Driven two-photon Jaynes–Cummings model: lowest level of a sector

A doublet (σz = ±1, σ₊ = σ₋† = |↑⟩⟨↓|) couples to an untruncated oscillator a. In units of a's quantum,
H = a†a + 1.5σz + 0.4(a²σ₊ + a†²σ₋) + (σ₊ + σ₋).
Enclose the lowest energy E among the states that H connects to |1,↓⟩ (one quantum).

Bounds are rounded outwards (lower ones down, upper ones up). Gaps, misses and percentage errors come from the printed numbers.

a²σ₊ annihilates |1,↓⟩, and σ₊ and a†²σ₋ alternately generate |1,↓⟩, |1,↑⟩, |3,↓⟩, |3,↑⟩, |5,↓⟩, …. In this chain d(n) = ⟨n|H|n⟩ and β(n) = ⟨n−1|H|n⟩², counting sites from 0.
|2j+1,↓⟩: d(2j) = (2j+1) − 1.5 = 2j − 0.5, β(2j) = 0.16(2j+1)(2j).
|2j+1,↑⟩: d(2j+1) = (2j+1) + 1.5 = 2j + 2.5, β(2j+1) = 1.
Thus d = −0.5, 2.5, 1.5, 4.5, 3.5, 6.5, 5.5, 8.5, … and β = 0, 1, 0.96, 1, 3.2, 1, 6.72, 1, ….

For any weight q > 0, a link can lower the energy by at most qψ(n)² + (β/q)ψ(n−1)², by a completed square. So H ≥ diag R, with R(n) = d(n) − q(n) − β(n+1)/q(n+1) and q(0) = 0. The weights q(2j) = 0.4(2j+1) and q(2j+1) = 2.5 give, for n ≥ 1,
R(2j) = 2j − 0.5 − 0.4(2j+1) − 0.4 = 1.2j − 1.3,
R(2j+1) = 2j + 2.5 − 2.5 − 0.4(2j+2) = 1.2j − 0.8.
So R = −0.9, −0.8, −0.1, 0.4, 1.1, … and E ≥ R(0) = −0.9.

Now keep sites 0 to 4 exact. For the tail, q(2j) = 0.8(2j+1) and q(2j+1) = 4 give, for n ≥ 1,
R(2j) = 2j − 0.5 − 0.8(2j+1) − 0.25 = 0.4j − 1.55,
R(2j+1) = 2j + 2.5 − 4 − 0.2(2j+2) = 1.6j − 1.9.
Beyond site 4, R(n) ≥ R(6) = −0.35 ≥ x = −0.847, so there the pivots of H − x, eliminated inwards by p(n) = d(n) − x − β(n+1)/p(n+1), are at least q(n). From q(5) = 4, rounding down:
p(4): 4.347 − 1/4 → 4.097
p(3): 5.347 − 3.2/4.097 → 4.565
p(2): 2.347 − 1/4.565 → 2.127
p(1): 3.347 − 0.96/2.127 → 2.895
p(0): 0.347 − 1/2.895 → 0.001
All are positive, so E ≥ −0.847. The state ψ = (50, −17, 8, −2, 1) has Σψ² = 2858 and Σdψ² = −1250 + 722.5 + 96 + 18 + 3.5 = −410, and the links subtract 2(850√1 + 136√0.96 + 16√1 + 2√3.2) ≥ 2005.6, so ⟨H⟩ ≤ (−410 − 2005.6)/2858 ≤ −0.845.

The coupling lowers the level by S = d(0) − E ≈ 0.346. Each row is a separate certificate, whose pivots keep more digits than the worked ones.
last site kept | lower (pivots) | upper (chain cut there) | gap/S | time
1 | −1.15 (tail) | −0.80 | 1.0 | 3 ms
2 | −0.8463 | −0.8411 | 0.015 | 3 ms
3 | −0.84556 | −0.84483 | 0.0021 | 3 ms
4 | −0.845534 | −0.845486 | 1.4e-4 | 5 ms
6 | −0.84551592 | −0.84551569 | 6.6e-7 | 3 ms
7 | −0.845515806 | −0.845515787 | 5.5e-8 | 3 ms
(tail): set by the least R further out.

The bound −0.9 misses by 16% of S, of which 55% is ⟨R⟩ − R(0) and 45% the dropped squares. Uncertified, ⟨a†a⟩ ≈ 1.05 and ⟨σz⟩ ≈ −0.790.

Second-order perturbation theory about site 0 gives −0.5 − 1/3 ≈ −0.8333, which is too high by 3.5% of S. Fourth order adds (1/3²)(1/3 − 0.96/2) ≈ −0.0163, and the sum, −0.8496, is too low by 1.2% of S.

With the couplings scaled by λ, new round weights, and the miss and S taken from each row's upper bound:
λ | bound from the least R | E | its miss/S
0.25 | −0.52500 | [−0.52090, −0.52089] | 20%
0.5 | −0.6000 | [−0.5843, −0.5842] | 19%
1.5 | −1.400 | [−1.294, −1.293] | 13%
2 | −2.100 | [−1.936, −1.935] | 11%